Relaxation of a shock in a biased exclusion process with up to 2 particles a site

A particle hops from a site with a to a neighbour with b at rate u(a)v(b) times 3/4 to the right and 1/4 to the left, where u(1…2) = 1, 1 and v(0…1) = 1, 1. Detailed balance makes minus the generator similar to a symmetric H = Σhᵢ on the infinite chain. Bound Δ, the infimum of its positive spectrum over finite changes to the empty chain, the full chain and the kink that is empty on the left and full on the right.

All bounds are rounded outwards (lower ones down, upper ones up). The percentage width comes from the printed bounds, as does the percentage after “more than”, which is rounded up.

By occupations, minus the generator has these nonzero blocks on one bond:
01 10 (and 1 more with this spectrum): [[1,−1], [−3,3]]/4, eigenvalues 0, 1
02 11 20: [[1,−1,0], [−3,4,−1], [0,−3,3]]/4, characteristic polynomial x(16x² − 32x + 13), eigenvalues 0, (4 − √3)/4, (4 + √3)/4
The largest eigenvalue of any block is at most 3/2. The slowest blocks on two bonds are
001 010 100 (and 1 more with this spectrum): [[1,−1,0], [−3,4,−1], [0,−3,3]]/4, characteristic polynomial x(16x² − 32x + 13), eigenvalues 0, (4 − √3)/4, (4 + √3)/4
002 011 020 101 110 200 (and 1 more with this spectrum): [[1,−1,0,0,0,0], [−3,5,−1,−1,0,0], [0,−3,4,0,−1,0], [0,−3,0,4,−1,0], [0,0,−3,−3,7,−1], [0,0,0,0,−3,3]]/4, characteristic polynomial x(x − 1)(8x² − 16x + 5)(8x² − 24x + 13), eigenvalues 0, (4 − √6)/4, (6 − √10)/4, 1, (4 + √6)/4, …
012 021 102 111 120 201 210: [[2,−1,−1,0,0,0,0], [−3,4,0,−1,0,0,0], [−3,0,4,−1,0,0,0], [0,−3,−3,8,−1,−1,0], [0,0,0,−3,4,0,−1], [0,0,0,−3,0,4,−1], [0,0,0,0,−3,−3,6]]/4, characteristic polynomial x(x − 1)²(64x⁴ − 384x³ + 784x² − 624x + 151), eigenvalues 0, 0.425, 1 (×2), 1.19, 1.81, …

Upper bounds. A lone particle or hole has the band w(1 − (√3/2)cos k), with w = 1, so Δ ≤ 0.13398. A kink's sector has exactly one zero mode, so by min–max the second level of any truncation is at least Δ. The configurations …0022…, …001122…, …0010122…, …002022…, …0012122… give [[1,−1,0,0,0], [−3,6,−1,−1,−1], [0,−3,6,0,0], [0,−3,0,5,0], [0,−3,0,0,6]]/4, whose lowest level is about 0.0653 and whose second is at most 0.827. A droplet, a few particles in the empty chain or holes in the full one, has no zero mode, so its first level counts. It is taken up to translation, at k = 0. Keeping more and more configurations, and leaving out sectors that repeat a last bound:
sector of | configurations kept | Δ ≤ | seconds, including any abandoned larger truncations
…0022… | 5, 19, 147 | 0.827, 0.381, 0.199 | 0.7
…00122… | 6, 22, 164 | 0.817, 0.457, 0.231 | 0.7
…00200… | 3, 5, 9, 15, 31 | 0.364, 0.286, 0.257, 0.251, 0.251 | 0.04
…002100… | 8, 19, 53, 134, 526 | 0.489, 0.383, 0.350, 0.345, 0.345 | 1

Lower bounds. Let εₘ be the least nonzero level of m consecutive terms with open ends. Terms more than 1 apart commute, so their products are ≥ 0, and ‖h‖ ≤ 3/2. Squaring the block and adding its translates, as Knabe did, then gives Δ ≥ (mεₘ − 3/2)/(m − 1), which no length below makes positive. Gosset and Mozgunov's weights j(m + 1 − j) on the terms give (28/27)(ε₆ − 9/56) at m = 6. More flexibly, a semidefinite program makes Σᵢⱼhᵢhⱼ/(m − |i − j|) − γΣhᵢ/m + Y⊗1 − 1⊗Y ≥ 0 on the block, where Y acts on the excited states of m − 1 terms, within each class of strings that they connect. Over all translates Y cancels and only distant products are missing, so H² ≥ γH and Δ ≥ γ.
m | largest matrix | εₘ ≥ | particles in it | Gosset–Mozgunov | unknowns in Y | γ | seconds
2 | 7 | 0.3876 | 2 | none | 5 | 0.105 | 0.03
3 | 19 | 0.2912 | 4 | none | 57 | 0.1293 | 0.06
4 | 51 | 0.2445 | 4 | none | 513 | 0.13325 | 0.3
5 | 141 | 0.2153 | 6 | 0.00110 | 4355 | 0.13375 | 21
6 | 393 | 0.1971 | 6 | 0.0377 | – | not run | 0.5

What mattered at m = 4. Each version of that inequality is limited by a worst block state (uncertified), whose products at distance 0, 1, … add up to about the best γ, in units of its energy. With Y = 0 it has 16, 34, 34, 16% of its energy on successive terms (averaged over degenerate states), whereas Y forces equal shares.
version | % of its energy in the leading parts of h, by particles n on the bond | products by distance | γ
Y = 0 | n = 2: 34, n = 1: 33, n = 3: 33 | 0.8725, −0.8239, ≈0, ≈0 | 0.0485
no products beyond distance 1 | n = 1: 40, n = 3: 40, n = 2: 20 | 0.924, −0.795 | 0.1291
full | n = 1: 45, n = 3: 45, n = 2: 10 | 0.960, −0.828, 0.001, 0.0001 | 0.13325

So 0.13375 ≤ Δ ≤ 0.13398, a width of 0.17% of the upper bound. No kink or droplet has a positive level more than 0.18% below the lower of the lone particle's and hole's bands.